Exact dimer ground states of a spin-(3/2, 3/2, ½, ½) chain with two dimers per cell

Each cell n ∈ ℤ has spins aₙ, bₙ, cₙ and dₙ of lengths 3/2, 3/2, ½ and ½ (ħ = 1), in that order. With Tₙ = aₙ + bₙ and Uₙ = cₙ + dₙ,

H = D + λV, D = Σₙ [0.5 Tₙ² + 0.5 Uₙ²], V = Σₙ [cₙ·Tₙ + aₙ·Uₙ − bₙ·Uₙ − aₙ₊₁·Uₙ].

Singlets on these dimers have energy 0. Bracket the range −λ₋ ≤ λ ≤ λ₊ in which no state is lower.

Bounds are rounded outwards (lower ones down, upper ones up), but values after ≈ are rounded to the nearest. Percentages come from the printed bounds.

If C is a spin, or a sum of spins, outside a dimer of total spin T, and has length at most ℓ, then −r T²/2 ≤ C·T ≤ ℓ T²/2, with r = 1 for ℓ = ½ and ℓ + 1 otherwise, the triplet being the worst case. H ≥ 0 as long as each dimer's term in D pays for its terms in λV.

For λ > 0, the terms of V, grouped by dimer, obey cₙ·Tₙ ≥ −Tₙ²/2 and aₙ·Uₙ − (bₙ + aₙ₊₁)·Uₙ ≥ −(5/2 + 3) Uₙ²/2, so λ₊ ≥ 2/11. H is also the sum of the translates of

0.5 T₁² + 0.5 U₁² + λ[c₁·T₁ + a₁·U₁ − b₁·U₁ − a₂·U₁],

which on a₁…a₂ first turns negative at |λ| = 0.6209 for total spin ½, 0.4284 for 3/2, 0.2875 for 5/2 and 0.6947 for 7/2 (and no sooner for any other), so λ₊ ≥ 0.287.

Any state with ⟨λV⟩ < 0 wins once |λ| > ⟨D⟩/|⟨V⟩|. Trial states that gained little or nothing are left out. As a product state that repeats every two cells, couple b₁ + c₁ (spin 2) with a₁ to total spin ½, pointing up, so that ⟨a₁·b₁⟩ = −27/8, ⟨a₁·c₁⟩ = −9/8, ⟨bᶻ₁⟩ = 3/4, ⟨cᶻ₁⟩ = 1/4 and ⟨aᶻ₁⟩ = −1/2; likewise b₂ + c₂ with a₂, pointing down; point d₁ up and d₂ down. Per cell this has ⟨D⟩ = 5/4 and ⟨V⟩ = −13/4, so λ₊ ≤ 5/13 ≈ 0.3846. The best state of a finite run, with singlets elsewhere, gives λ₊ ≤ 0.3444 on a₁…b₂ (total spin 1) and 0.3378 on a₁…d₂ (0). Matrix-product states of bond dimension χ give λ₊ ≤ 1.4723/4.6258 ≤ 0.3183 (χ = 4), 1.3826/4.4515 ≤ 0.3106 (χ = 8), 1.3575/4.3894 ≤ 0.3093 (χ = 16) and 1.3598/4.4031 ≤ 0.3089 (χ = 32). Sharing each term among its copies in a cluster, equally or optimally, gives these lower bounds on λ₊:

best cluster tried of each length | equal shares | optimized | short of 0.3089 by | time
a₁…a₂ | 0.287 | 0.287 | 7.1% | 0.02 s
a₁…b₂ | 0.278 | 0.292 | 5.5% | 0.05 s
a₁…c₂ | 0.287 | 0.293 | 5.1% | 0.1 s
d₁…c₃ | 0.287 | 0.293 | 5.1% | 0.5 s
c₁…c₃ | 0.195 | 0.296 | 4.2% | 4 s

So 0.296 ≤ λ₊ ≤ 0.3089. The lower bound comes from the row c₁…c₃, and the upper from the state with χ = 32, by separate certificates that are not printed.

For λ < 0, the terms of −V, grouped by dimer, obey −cₙ·Tₙ ≥ −(1/2) Tₙ²/2 and (bₙ + aₙ₊₁)·Uₙ − aₙ·Uₙ ≥ −(4 + 3/2) Uₙ²/2, so λ₋ ≥ 2/11. H is also the sum of the translates of

0.5 T₁² + 0.5 U₁² + λ[c₁·T₁ + a₁·U₁ − b₁·U₁ − a₂·U₁],

which on a₁…a₂ first turns negative at |λ| = 0.2517 for total spin ½, 0.3303 for 3/2, 0.5581 for 5/2 and 1.1239 for 7/2 (and no sooner for any other), so λ₋ ≥ 0.251.

As a product state that repeats every two cells, couple a₁ + d₁ (spin 2) with b₁ to total spin ½, pointing up, so that ⟨a₁·b₁⟩ = −27/8, ⟨b₁·d₁⟩ = −9/8, ⟨aᶻ₁⟩ = 3/4, ⟨dᶻ₁⟩ = 1/4 and ⟨bᶻ₁⟩ = −1/2; likewise a₂ + d₂ with b₂, pointing down; point c₁ up and c₂ down. Per cell this has ⟨D⟩ = 5/4 and ⟨V⟩ = 51/16, so λ₋ ≤ 20/51 ≈ 0.3922. Finite runs give λ₋ ≤ 0.3608 on a₁…b₂ (total spin 1) and 0.3521 on a₁…d₂ (0). Matrix-product states give λ₋ ≤ 1.4428/4.4057 ≤ 0.3275 (χ = 4), 1.3589/4.3125 ≤ 0.3152 (χ = 8), 1.3406/4.2744 ≤ 0.3137 (χ = 16) and 1.3415/4.2851 ≤ 0.3131 (χ = 32). Clusters give these lower bounds on λ₋:

best cluster tried of each length | equal shares | optimized | short of 0.3131 by | time
a₁…a₂ | 0.251 | 0.251 | 20% | 0.04 s
a₁…b₂ | 0.292 | 0.293 | 6.4% | 0.06 s
b₁…d₂ | 0.270 | 0.295 | 5.8% | 0.07 s
a₁…d₂ | 0.265 | 0.295 | 5.8% | 0.7 s
d₁…d₃ | 0.265 | 0.295 | 5.8% | 5 s

So 0.295 ≤ λ₋ ≤ 0.3131. The lower bound comes from the row b₁…d₂, and the upper from the state with χ = 32, by separate certificates that are not printed.